The critical coupling of a finite-range well on the half-line

A particle on the half-line x > 0, with ψ(0) = 0, has H = p² − λv, with ħ = 1, v = 1 for 0 < x < 1 and v = 0 beyond. Enclose the coupling λ₁ above which it has a negative level.

Bounds are rounded outwards (lower ones down, upper ones up), and β is rounded up. Gaps and percentages come from the rounded numbers as printed.

Writing ψ = xf(x) makes f a radial function in 3 dimensions, with ∇²f = f″ + 2f′/x and weight x². At zero energy f ∝ 1/x outside, so f′(1) = −f(1). Let G invert f ↦ −∇²f; here Gxⁿ = (n + 3 − xⁿ⁺²)/((n + 2)(n + 3)). Then 1/λ₁ is the top eigenvalue of the positive Birman–Schwinger operator K = Gv. The trace of K is (Gv)(0) = 1/2, so λ₁ ≥ 2.

For f > 0 and g = Kf, −∇²g = vf, so Barta's inequality and the Rayleigh quotient of g give inf f/g ≤ λ₁ ≤ ∫vfg/∫vg². Integrals use ∫xⁿ = 1/(n + 3) with the weight.

With f = 3 − x², vf = 3 − x² and g = (1/20)h, where h = 25 − 10x² + x⁴.
  (5 − x²)²(f/g − 12/5) = 4x² − 12x⁴/5 = x²(4 − 12x²/5) ≥ 0
  ∫vfh = 25 − 11 + 13/7 − 1/9 = 992/63
  ∫vh² = 625/3 − 100 + 150/7 − 20/9 + 1/11 = 88448/693
So λ₁ ≥ 12/5 = 2.4 and λ₁ ≤ 20·(992/63)/(88448/693) = 1705/691 < 2.467439.

By the trace, K's other eigenvalues are at most 1/2 − 691/1705 ≤ 0.095 = β. This f has ∫vf² = 3 − 6/5 + 1/7 = 68/35, and Temple's inequality for K gives λ₁ ≥ (∫vfg − β∫vf²)/(∫vg² − β∫vfg) = (248/315 − 0.095·(68/35))/(5528/17325 − 0.095·(248/315)) > 2.467345.

So 2.467345 ≤ λ₁ ≤ 2.467439, a gap of 0.0038% of λ₁ itself. Numerically (uncertified) λ₁ ≈ 2.4674011. On the same scale the lower bounds 2.000000, 2.400000 and 2.467345 miss it by 19%, 2.7% and 0.0023%, and the upper by 0.0015%.